The inverse-distance sum at As in AsSe⁺ from energy bounds alone

AsSe⁺ has a bond of 2.08 Å, with z pointing from As to Se. Ĥ is the Coulomb Hamiltonian of 10 electrons (56 more are frozen) in 8 orbitals: 13σ² 14σ² 15σ² 7π⁴ of Hartree–Fock (RHF) in cc-pVTZ, and the 3 virtual combinations closest to the STO-3G space. Its rounded integrals define a finite-basis problem, not the continuum one. Energies are in mEh, with totals counted from E(RHF) = −4633.861 Eh. The Fock levels are 13σ −1210 (64% on Se), 14σ −927 (59% on As), 15σ −677 (52% on As), 7π −634 (67% on Se), 8π −217 (67% on As) and 16σ 53 (54% on As). Percentages are uncertified weights of orbitals on atoms and, below, of vectors in excitations i → a of the RHF determinant (only the largest are listed).

ψ is the lowest of 328 ¹A₁ states (in C₂v), and A is the inverse-distance sum at As, Σ1/r over the active electrons, with r measured from the As nucleus (in a₀⁻¹). Operators are projected on these states. Enclose ⟨A⟩ in ψ from the concavity of the lowest energy of Ĥ + λA, using a sharp floor under the second level and these trial states, found anew at each λ in fixed orbitals: configuration interaction truncated by excitation rank. Bounds are rounded outwards. Widths are taken from the printed bounds; other table entries, intermediate steps and diagnostics use unrounded values.

As exceptions, the worked example's bounds on ⟨A⟩, its δ, each λ* and ratios quoted in the text come from the printed numbers. The Ritz bound U is rounded up, and Temple's L down.

Shell by shell, RHF gives 2×0.4130 (13σ) + 2×0.4813 (14σ) + 2×0.4255 (15σ) + 4×0.3413 (7π) ≈ 4.005. A's spectrum lies between A₋ = 3.15 and A₊ = 5.43. With ψ as a trial state, the lowest ¹A₁ level of Ĥ + λ(A − 4) obeys E₀(λ) ≤ E₀(0) + λ(⟨A⟩ − 4). So ⟨A⟩ is enclosed by a Ritz bound U ≥ E₀(0) and Temple's L = E − σ²/(β − E) ≤ E₀(±λ), where E and σ are a trial state's mean energy and spread. β is the second level (at λ = 0, 91% 7π → 8π) rounded down, and is proved by an untimed Cholesky factorization after lifting the lowest state. λ is in mEh per a₀⁻¹.

CISDTQ (251 functions) has U = −89.58. At λ = 200, L = −87.479 − 43.469²/(87 + 87.479) ≈ −98.31, so ⟨A⟩ ≥ 4 + (−98.31 + 89.58)/200 ≈ 3.95. At λ = −200, L = −102.759 − 30.570²/(67 + 102.759) ≈ −108.27, so ⟨A⟩ ≤ 4 + (−89.58 + 108.27)/200 ≈ 4.10.
λ | E | σ | β | L | ⟨A⟩
−1000 | −263.06 | 58.6 | −102 | −284.41 | ≤ 4.20
−500 | −142.82 | 29.8 | 26 | −148.07 | ≤ 4.12
−200 | −102.76 | 30.6 | 67 | −108.27 | ≤ 4.10
−100 | −94.80 | 34.6 | 76 | −101.82 | ≤ 4.13
−50 | −91.84 | 36.7 | 79 | −99.72 | ≤ 4.21
0 | −89.58 | 38.6 | 82 | −98.26 | –
50 | −88.01 | 40.3 | 84 | −97.44 | ≥ 3.84
100 | −87.14 | 41.7 | 85 | −97.22 | ≥ 3.92
200 | −87.48 | 43.5 | 87 | −98.31 | ≥ 3.95
500 | −105.07 | 40.5 | 79 | −113.96 | ≥ 3.95
1000 | −186.95 | 23.6 | 31 | −189.51 | ≥ 3.90

Summed over excited states, the uncertified curvature −E₀″(0) is χ = 2×0.0993²/263 (45% 7π → 8π) + 2×0.121²/549 (35% 15σ 7π → 8π 16σ) + 2×0.153²/556 (42% 15σ 7π → 8π 16σ) + 2×0.0894²/679 (55% 14σ → 16σ) + … ≈ 0.000275. If the uncertainty δ = U − L(0) = 8.68 and χ stayed constant, ±λ would give a width of 2δ/λ + χλ, which is least, 0.14, at λ* = √(17.36/0.000275) ≈ 250. Of the actual 0.15, rounding aside, about 54% comes from the errors of L, 40% from curvature and the rest from the error of U.

For each trial space, trying round λ in a range set by λ*, the excitation gap and A's spread, and with the width in units of 0.0322, the distance from RHF's 4.0047 to the uncertified true 4.0369:
trial | dimension | ms each | δ | λ* | best λ tried | lower | upper | width
RHF | 1 | <0.1 | 1100 | 2800 | 500, −200 | A₋ | A₊ | 71
CISD | 44 | 0.5 | 93 | 820 | 1000, −500 | 3.78 | 4.36 | 18
CISDT | 127 | 2 | 53 | 620 | 500, −1000 | 3.92 | 4.22 | 9.3
CISDTQ | 251 | 3 | 8.7 | 250 | ±200 | 3.95 | 4.10 | 4.7
CISDTQ5 | 309 | 5 | 0.60 | 66 | ±50 | 4.020 | 4.059 | 1.2

From CISDTQ to CISDTQ5, δ shrinks 14-fold and the width 3.8-fold. The RHF value, 4.0047, is first excluded by CISDTQ5, and that proves that correlation in this space raises ⟨A⟩ by 0.015 to 0.055 a₀⁻¹. Of the uncertified shift, 0.0322, changes of occupation (chiefly 14σ −0.016, 15σ −0.033, 7π −0.170, 8π +0.190 and 16σ +0.036) supply 0.0230. The other 0.0092 is off-diagonal, A_pq times the density matrix, with its largest terms from 7π–8π (4×0.142×0.0418 ≈ 0.024) and 15σ–16σ (2×0.134×(−0.0471) ≈ −0.013).

Varying As–Se, with new orbitals but λ kept near its best value above, CISDTQ5 gives:
As–Se | RHF value | β − U | δ | λ | lower | upper
1.80 Å | 4.311 | 242 | 0.19 | ±50 | 4.319 | 4.339
2.08 Å | 4.005 | 172 | 0.60 | ±50 | 4.020 | 4.059
2.40 Å | 3.752 | 116 | 1.6 | ±100 | 3.777 | 3.848
2.80 Å | 3.533 | 71 | 4.1 | ±100 | 3.53 | 3.69
3.30 Å | 3.363 | 31 | 3.0 | ±100 | 3.41 | 3.55

So ⟨A⟩ falls at each step up to 2.80 Å.